A one-dimensional cluster A₂B₂C with contact forces

The real line holds two bosons A of mass 2, two bosons B of mass 1 and one particle C of mass 2. H = Σpᵢ²/2mᵢ + Σgᵢⱼδ(xᵢ − xⱼ) over ten pairs (ħ = 1), where g(AA) = −2, g(AB) = −2, g(AC) = −1, g(BB) = −3 and g(BC) = 1. Is A₂B₂C stable, and where is the bottom E of its spectrum?

Decimal bounds, including those on the margin of stability, are rounded outwards (lower ones down, upper ones up). Percentages come from the printed bounds.

A pair of reduced mass μ has the cusp exp(−κ|x|), with κ = −μg: κ(AA) = 2 × 1 = 2, κ(AB) = 2 × 2/3 = 4/3, κ(AC) = 1 × 1 = 1, κ(BB) = 3 × 1/2 = 3/2 and κ(BC) = −1 × 2/3 = −2/3. So A₂ is bound at −½ × 2 × 2 = −2, AB is bound at −½ × 4/3 × 2 = −4/3, AC is bound at −½ × 1 × 1 = −1/2 and B₂ is bound at −½ × 3/2 × 3 = −9/4.

Hall–Post: the internal kinetic energy is the sum of the pairs' relative ones with weights (mᵢ + mⱼ)/8, and each weight divides that pair's energy. Dropping the BC repulsion leaves E ≥ −2/(1/2) − 4 × (4/3)/(3/8) − 2 × (1/2)/(1/2) − (9/4)/(1/4) = −263/9 ≥ −29.2223.

Barta: E is at least the least Hψ/ψ of any positive ψ. The product ψ of the ten cusps cancels every δ, and decays in each gap at the rate a = Σκ of the pairs spanning it. With vᵢ = −∂ᵢ ln ψ/mᵢ, the 16 orderings up to reflection have
ordering | a | v | Hψ/ψ = −Σ½mv² | probability, rounded to sum to 1
AABBC | 17/3, 22/3, 11/2, 2/3 | −17/6, −5/6, 11/6, 29/6, 1/3 | −799/36 | 0.0727
AABCB | 17/3, 22/3, 11/2, 7/2 | −17/6, −5/6, 11/6, 1, 7/2 | −631/36 | 0.0139
AACBB | 17/3, 22/3, 4, 7/2 | −17/6, −5/6, 5/3, 1/2, 7/2 | −71/4 | 0.0190
ABABC | 17/3, 13/2, 11/2, 2/3 | −17/6, −5/6, 1/2, 29/6, 1/3 | −245/12 | 0.0820
ABACB | 17/3, 13/2, 11/2, 7/2 | −17/6, −5/6, 1/2, 1, 7/2 | −63/4 | 0.0156
ABBAC | 17/3, 13/2, 13/3, 2/3 | −17/6, −5/6, 13/6, 11/6, 1/3 | −511/36 | 0.1041
ABBCA | 17/3, 13/2, 13/3, 17/3 | −17/6, −5/6, 13/6, −2/3, 17/6 | −691/36 | 0.0123
ABCAB | 17/3, 13/2, 13/2, 7/2 | −17/6, −5/6, 0, 3/2, 7/2 | −67/4 | 0.0132
ABCBA | 17/3, 13/2, 13/2, 17/3 | −17/6, −5/6, 0, 5/6, 17/6 | −67/4 | 0.0041
ACABB | 17/3, 13/3, 4, 7/2 | −17/6, 2/3, 1/6, 1/2, 7/2 | −59/4 | 0.0322
ACBAB | 17/3, 13/3, 13/2, 7/2 | −17/6, 2/3, −13/6, 3/2, 7/2 | −691/36 | 0.0198
BAABC | 7/2, 13/2, 11/2, 2/3 | −7/2, −3/2, 1/2, 29/6, 1/3 | −245/12 | 0.1328
BAACB | 7/2, 13/2, 11/2, 7/2 | −7/2, −3/2, 1/2, 1, 7/2 | −63/4 | 0.0253
BABAC | 7/2, 13/2, 13/3, 2/3 | −7/2, −3/2, 13/6, 11/6, 1/3 | −511/36 | 0.1685
BACAB | 7/2, 13/2, 13/2, 7/2 | −7/2, −3/2, 0, 3/2, 7/2 | −67/4 | 0.0107
BBAAC | 7/2, 4, 13/3, 2/3 | −7/2, −1/2, −1/6, 11/6, 1/3 | −39/4 | 0.2738
The least value, in AABBC, proves E ≥ −799/36 ≥ −22.1945. The probabilities go as 1/Πa, halved for ABCBA and BACAB with no separate mirror image, and averaging with their unrounded values gives E ≤ −15.3225.

The v need not be a gradient. Squaring ∂ᵢ + mᵢvᵢ proves E ≥ −max Σ½mv² whenever the separation speeds of two neighbours, before and after their exchange, add up to at least −2g: 4 for AA, 4 for AB, 2 for AC, 6 for BB and −2 for BC. The optimum rounds to this, with v reversed and negated in mirror images.
ordering | v | Σ½mv²
AABBC | −2.47, −0.47, 1.27, 4.27, 0.17 | 16.2736
AABCB | −2.79, −0.79, 1.53, 1.17, 3.27 | 16.294
AACBB | −2.73, −0.73, 1.8, 0.16, 3.16 | 16.2314
ABABC | −2.56, −1.25, 1.01, 3.97, 0.18 | 16.2678
ABACB | −2.84, −1.25, 0.43, 1.43, 3.22 | 16.26085
ABBAC | −2.83, −1.68, 1.32, 2.36, 0.65 | 16.2834
ABBCA | −2.32, −0.71, 2.29, −1.09, 2.62 | 16.309
ABCAB | −2.62, −1.17, 0.14, 1.14, 3.84 | 16.24085
ABCBA | −2.68, −1.38, 0, 1.38, 2.68 | 16.2692
ACABB | −2.88, 0.54, 0.01, 0.84, 3.84 | 16.3117
ACBAB | −2.51, 1.06, −2.25, 0.92, 3.31 | 16.2794
BAABC | −3.78, −1.09, 0.91, 3.76, 0.18 | 16.2616
BAACB | −3.88, −1.47, 0.53, 1.38, 2.96 | 16.2542
BABAC | −4.16, −1.31, 1.07, 2.22, 0.65 | 16.29225
BACAB | −3.7, −1.15, 0, 1.15, 3.7 | 16.335
BBAAC | −4.48, −1.48, 0.14, 2.14, 0.72 | 16.248
In BAABC, for instance, BA has 2.69 + 1.31 = 4 with ABABC, AA has 2 × 2 = 4, AB has 2.85 + 1.15 = 4 with BABAC and BC has −3.58 + 1.58 = −2 with BAACB. Hence E ≥ −16.335.

For an upper bound, let the rate in a gap depend freely on the two groups that it separates: a = 5.2 for A–AB₂C, 4 for B–A₂BC, 0.46 for C–A₂B₂, 6.1 for A₂–B₂C, 6.4 for AB–ABC, 5 for AC–AB₂, 5.3 for B₂–A₂C and 4.6 for BC–A₂B.
ordering | probability, rounded to sum to 1 | v | Σ½mv² | contacts Σga
AABBC | 0.1331 | −2.6, −0.45, 1.5, 4.14, 0.23 | 16.71 | −10.4 − 12.2 − 13.8 + 0.46 = −35.94
AABCB | 0.0153 | −2.6, −0.45, 1.5, 0.3, 4 | 16.18 | −10.4 − 12.2 + 4.6 + 4 = −14
AACBB | 0.0133 | −2.6, −0.45, 0.4, 1.3, 4 | 15.97 | −10.4 − 6.1 + 5.3 − 12 = −23.2
ABABC | 0.1269 | −2.6, −1.2, 0.9, 4.14, 0.23 | 16.91 | −10.4 − 12.8 − 9.2 + 0.46 = −31.94
ABACB | 0.0146 | −2.6, −1.2, 0.9, 0.3, 4 | 16.38 | −10.4 − 12.8 − 4.6 + 4 = −23.8
ABBAC | 0.1167 | −2.6, −1.2, 1.4, 2.27, 0.23 | 13.67 | −10.4 − 19.2 − 10 − 0.46 = −40.06
ABBCA | 0.0103 | −2.6, −1.2, 1.4, −0.1, 2.6 | 15.23 | −10.4 − 19.2 + 5 − 5.2 = −29.8
ABCAB | 0.0105 | −2.6, −1.2, 0, 1.2, 4 | 16.92 | −10.4 + 6.4 − 6.4 − 8 = −18.4
ABCBA | 0.0041 | −2.6, −1.2, 0, 1.2, 2.6 | 14.96 | −10.4 + 6.4 + 6.4 − 10.4 = −8
ACABB | 0.0162 | −2.6, 0.1, −0.15, 1.3, 4 | 15.64 | −5.2 − 5 − 10.6 − 12 = −32.8
ACBAB | 0.0134 | −2.6, 0.1, −1.4, 1.2, 4 | 17.19 | −5.2 + 5 − 12.8 − 8 = −21
BAABC | 0.1649 | −4, −1.2, 0.9, 4.14, 0.23 | 18.87 | −8 − 12.8 − 9.2 + 0.46 = −29.54
BAACB | 0.0190 | −4, −1.2, 0.9, 0.3, 4 | 18.34 | −8 − 12.8 − 4.6 + 4 = −21.4
BABAC | 0.1517 | −4, −1.2, 1.4, 2.27, 0.23 | 15.63 | −8 − 12.8 − 10 − 0.46 = −31.26
BACAB | 0.0068 | −4, −1.2, 0, 1.2, 4 | 18.88 | −8 − 6.4 − 6.4 − 8 = −28.8
BBAAC | 0.1832 | −4, −1.3, 0.15, 2.27, 0.23 | 14.07 | −12 − 10.6 − 10 − 0.46 = −33.06
The unrounded entries give E ≤ −15.9207, and sums of 3, 8 and 24 such functions, with identical particles told apart and then symmetrized, give −15.9400, −15.9848 and −16.0394 (3.8 s).

Against E ≤ −16.0394, relative gaps are 82% for Hall–Post, 38% for Barta and 1.4% for the unrounded v, whose bound is −16.2715 (40 ms). Dropping the BC repulsion lowers that to −18.065. Uncertified, the optimum's multipliers (and the trial state) give probability 0.143 (0.168) to BBAAC, 0.174 (0.165) to BAABC and 0.126 (0.143) to BABAC, the trial state's three likeliest orderings, while ⟨δ⟩ is 2.90 (2.92) for AA, 2.36 (2.37) for AB, 0.87 (0.59) for AC, 2.30 (2.28) for BB and 0.40 (0.40) for BC.

The same bound on the fragments gives thresholds of at least −15.9670 for C + A₂B₂, at least −7.2467 for B + A₂BC, at least −7.0652 for AC + AB₂, at least −6.6175 for A + AB₂C, at least −6.1981 for BC + A₂B, at least −6.0164 for B₂ + A₂C, at least −4.2501 for A₂ + B₂C and at least −2.8977 for AB + ABC. So A₂B₂C is stable, by at least 0.0724, or about 0.45% of |E|.